The order of the low levels of two electrons on charges 1, 1/2, 1/2, 1/2 and 1/2 (centred tetrahedron, R = 3 bohr)

Two electrons move in the continuum around fixed point charges: X(2), X(3), X(4) and X(5) form a regular tetrahedron, at a distance R from X(1) at its centre, where R = 3. In atomic units Ĥ = h₁ + h₂ + 1/r₁₂, with h = −∇²/2 − 1/r_X(1) − (1/2)/r_X(2) − (1/2)/r_X(3) − (1/2)/r_X(4) − (1/2)/r_X(5). Energies omit the Coulomb energy among the centres, 4·(1/2)/3 + 6·(1/4)/4.899 ≈ 0.973. The point group is Td, with X(1) at (0, 0, 0) and X(2) at (1.73, 1.73, 1.73) and the others placed by symmetry. Levels are numbered 1¹A₁, 2¹A₁, … in each sector. How much of their order can be proved?

Bounds are rounded outwards (lower ones down, upper ones up). Gaps come from the printed numbers.

The states of h below −0.2 are counted by the eigenvalues above 1 of its Birman–Schwinger kernel. Expanding that in 1425 Sturmians, with a bound on the rest, shows that eigenvalue number 31 is at most 0.976, so there are only 30: 5×a₁ + 6×t₂ + 2×e + t₁. Gaussian orbitals |i⟩ approximate those, and 2×a₁ + 2×t₂ + e more allow for correlation. Bounds on their residuals prove h ≥ Σ eᵢ|i⟩⟨i| − 0.2(1 − P), where P projects on all 40. These are the main ones used below, with their radius about the centre of charge, their mean inverse distance from each kind of centre (which shows where they sit) and their e:

orbital | √⟨r²⟩ | ⟨1/r_X(1)⟩ | ⟨1/r_X(2)⟩ | e
1a₁ | 1.67 | 1.01 | 0.34 | −1.1653
1t₂ | 3.22 | 0.38 | 0.33 | −0.7054
2a₁ | 3.81 | 0.49 | 0.30 | −0.6179
2t₂ | 4.29 | 0.28 | 0.27 | −0.4596
1e | 4.7 | 0.25 | 0.23 | −0.4213

Without repulsion a configuration has its bare energy, the sum of its e. A state with an electron outside P is only known to lie above −1.1653 − 0.2 = −1.3653, a ceiling on every bound from these orbitals. Bazley's projection restores part of the repulsion: by Cauchy–Schwarz, 1/r₁₂ is at least the operator that is (Q r₁₂ Q)⁻¹ on a set Q of configurations and 0 elsewhere, so that replacement lowers every level. Here Q holds all 1600 products, and the true Ĥ in the same space gives upper bounds (22 s). Each gap is relative to the level's distance below the one-electron ion at −1.165.

level | leading configuration (uncertified) | its bare energy | lower | upper | gap
1¹A₁ | (1a₁)² 83% | −1.1653 − 1.1653 = −2.3306 | −1.828 | −1.810 | 2.8%
1³T₂ | 1a₁ 1t₂ 94% | −1.1653 − 0.7054 = −1.8707 | −1.579 | −1.575 | 0.98%
1¹T₂ | 1a₁ 1t₂ 85% | −1.1653 − 0.7054 = −1.8707 | −1.538 | −1.530 | 2.2%
1³A₁ | 1a₁ 2a₁ 92% | −1.1653 − 0.6179 = −1.7832 | −1.519 | −1.515 | 1.1%
2¹A₁ | 1a₁ 2a₁ 54% | −1.1653 − 0.6179 = −1.7832 | −1.452 | −1.437 | 5.5%
2³T₂ | 1a₁ 2t₂ 82% | −1.1653 − 0.4596 = −1.6249 | −1.393 | −1.388 | 2.2%
2¹T₂ | 1a₁ 2t₂ 76% | −1.1653 − 0.4596 = −1.6249 | −1.392 | −1.387 | 2.3%
1¹E | 1a₁ 1e 81% | −1.1653 − 0.4213 = −1.5866 | −1.373 | −1.370 | 1.5%
1³E | 1a₁ 1e 82% | −1.1653 − 0.4213 = −1.5866 | −1.373 | −1.370 | 1.5%

The same calculation puts every other level at −1.366 or above, so exactly 2·1 + 1·2 + 3·3 + 1·6 + 2·9 = 37 states lie lower, counting each level's spin and spatial degeneracy. The proved order is 1¹A₁ < 1³T₂ < 1¹T₂ < 1³A₁ < 2¹A₁ < {2³T₂, 2¹T₂} < {1¹E, 1³E}, with overlapping enclosures in braces.

Separate Temple–Lehmann bounds with correlated Gaussians narrow 1¹A₁ to [−1.8136997, −1.8136515], 1³T₂ to [−1.5761991, −1.5761401] and 1¹T₂ to [−1.532361, −1.532228].

Where one configuration makes up at least half of both a triplet and a singlet of the same symmetry, the best of these enclosures test Hund's rule. The means are those of the pure configuration in each spin:

configuration | levels | ⟨r₁₂⟩ | ⟨1/r₁₂⟩ | singlet − triplet | lower level
1a₁ 1t₂ | 1³T₂, 1¹T₂ | 3.61, 3.13 | 0.320, 0.406 | [0.0437791, 0.0439711] | triplet
1a₁ 2a₁ | 1³A₁, 2¹A₁ | 3.93, 3.74 | 0.291, 0.413 | [0.063, 0.082] | triplet
1a₁ 2t₂ | 2³T₂, 2¹T₂ | 4.34, 4.29 | 0.267, 0.285 | [−0.004, 0.006] | undecided
1a₁ 1e | 1³E, 1¹E | 4.69, 4.67 | 0.246, 0.256 | [−0.003, 0.003] | undecided